Anisotropic Rabi model with a Stark term: which of two sectors lies lower

A doublet (σz = ±1, σ₊ = σ₋† = |↑⟩⟨↓|) couples to an untruncated oscillator a. In units of a's quantum,
H = a†a + 0.25σz − 0.25σz a†a + (aσ₊ + a†σ₋) + 0.2(a†σ₊ + aσ₋).
E₁ is the lowest energy among the states that H connects to |0,↓⟩ (no quanta), and E₂ the same for |0,↑⟩. Enclose E₂ − E₁.

Bounds are rounded outwards (lower ones down, upper ones up), and pivots are rounded down. Gaps come from the printed numbers.

First sector. aσ₊ annihilates |0,↓⟩, and a†σ₊ and a†σ₋ alternately generate |0,↓⟩, |1,↑⟩, |2,↓⟩, |3,↑⟩, |4,↓⟩, …. In this chain d(n) = ⟨n|H|n⟩ and β(n) = ⟨n−1|H|n⟩², counting sites from 0.
|2j,↓⟩: d(2j) = 2j − 0.25 + 0.25(2j) = 2.5j − 0.25, β(2j) = 2j.
|2j+1,↑⟩: d(2j+1) = (2j+1) + 0.25 − 0.25(2j+1) = 1.5j + 1, β(2j+1) = 0.04(2j+1).
Thus d = −0.25, 1, 2.25, 2.5, 4.75, 4, 7.25, 5.5, … and β = 0, 0.04, 2, 0.12, 4, 0.2, 6, 0.28, ….

Second sector. aσ₋ annihilates |0,↑⟩, and a†σ₋ and a†σ₊ alternately generate |0,↑⟩, |1,↓⟩, |2,↑⟩, |3,↓⟩, |4,↑⟩, ….
|2j,↑⟩: d(2j) = 2j + 0.25 − 0.25(2j) = 1.5j + 0.25, β(2j) = 0.04(2j).
|2j+1,↓⟩: d(2j+1) = (2j+1) − 0.25 + 0.25(2j+1) = 2.5j + 1, β(2j+1) = 2j+1.
Thus d = 0.25, 1, 1.75, 3.5, 3.25, 6, 4.75, 8.5, … and β = 0, 1, 0.08, 3, 0.16, 5, 0.24, 7, ….

In the second sector, ψ = (20, −14, 3, −1) has Σψ² = 606 and Σdψ² = 100 + 196 + 15.75 + 3.5 = 315.25, and the links subtract 2(280√1 + 42√0.08 + 3√3) ≥ 594.15, so ⟨H⟩ ≤ (315.25 − 594.15)/606 ≤ −0.46. For any weight q > 0, a link can lower the energy by at most qψ(n)² + (β/q)ψ(n−1)², by a completed square. So H ≥ diag R, with R(n) = d(n) − q(n) − β(n+1)/q(n+1) and q(0) = 0. In the first sector, q(2j) = 2j and q(2j+1) = 0.5(2j+1) give
R(2j) = 2.5j − 0.25 − 2j − 0.08 = 0.5j − 0.33,
R(2j+1) = 1.5j + 1 − 0.5(2j+1) − 1 = 0.5j − 0.5.
Beyond site 3, R(n) ≥ R(5) = 0.5 ≥ x = −0.327, so there the pivots of H − x, eliminated inwards by p(n) = d(n) − x − β(n+1)/p(n+1), are at least q(n). From q(4) = 4, rounding down:
p(3): 2.827 − 4/4 → 1.827
p(2): 2.577 − 0.12/1.827 → 2.511
p(1): 1.327 − 2/2.511 → 0.53
p(0): 0.077 − 0.04/0.53 → 0.001
All are positive, so E₁ ≥ −0.327 > −0.46 ≥ E₂.

Conversely, for E₁, ψ = (50, −19, 10, −1) has Σψ² = 2962 and Σdψ² = −625 + 361 + 225 + 2.5 = −36.5, and the links subtract 2(950√0.04 + 190√2 + 10√0.12) ≥ 924.3, so ⟨H⟩ ≤ (−36.5 − 924.3)/2962 ≤ −0.324. For E₂, q(2j) = 0.5(2j) and q(2j+1) = 2j+1 give
R(2j) = 1.5j + 0.25 − 0.5(2j) − 1 = 0.5j − 0.75,
R(2j+1) = 2.5j + 1 − (2j+1) − 0.08 = 0.5j − 0.08.
Beyond site 3, R(n) ≥ R(4) = 0.25 ≥ x = −0.463, and from q(4) = 2:
p(3): 3.963 − 0.16/2 → 3.883
p(2): 2.213 − 3/3.883 → 1.44
p(1): 1.463 − 0.08/1.44 → 1.407
p(0): 0.713 − 1/1.407 → 0.002
Hence 0.133 ≤ E₁ − E₂ ≤ −0.324 + 0.463 = 0.139.

With more digits, and the two gaps' sum relative to the splitting of about 0.136:
last site kept | E₁ | E₂ | both gaps/splitting | decided | time
1 | [−0.361, −0.281] | [−0.470, −0.443] | 0.79 | yes | 6 ms
2 | [−0.3262, −0.3232] | [−0.4649, −0.4549] | 0.096 | yes | 6 ms
3 | [−0.32565, −0.32477] | [−0.46137, −0.46116] | 0.0080 | yes | 8 ms
4 | [−0.325398, −0.325383] | [−0.461312, −0.461272] | 4.0e-4 | yes | 7 ms
5 | [−0.3253936, −0.3253911] | [−0.46130069, −0.46130023] | 2.2e-5 | yes | 7 ms
So −0.1359096 ≤ E₂ − E₁ ≤ −0.1359066 from the last row, against 0.5 without the coupling. The last row's upper states have ⟨a†a⟩ ≈ 0.199 and ⟨σz⟩ ≈ −0.759, against ⟨a†a⟩ ≈ 0.364 and ⟨σz⟩ ≈ 0.333 (uncertified).

With the couplings scaled by λ:
λ | E₂ − E₁
0.25 | [0.426, 0.427]
0.5 | [0.256, 0.257]
0.75 | [0.0553, 0.0554]
1 | [−0.136, −0.135]
1.25 | [−0.241, −0.240]
1.5 | [−0.221, −0.220]
2 | [−0.0830, −0.0829]
Both levels are continuous in λ, so they cross between λ = 0.75 and 1.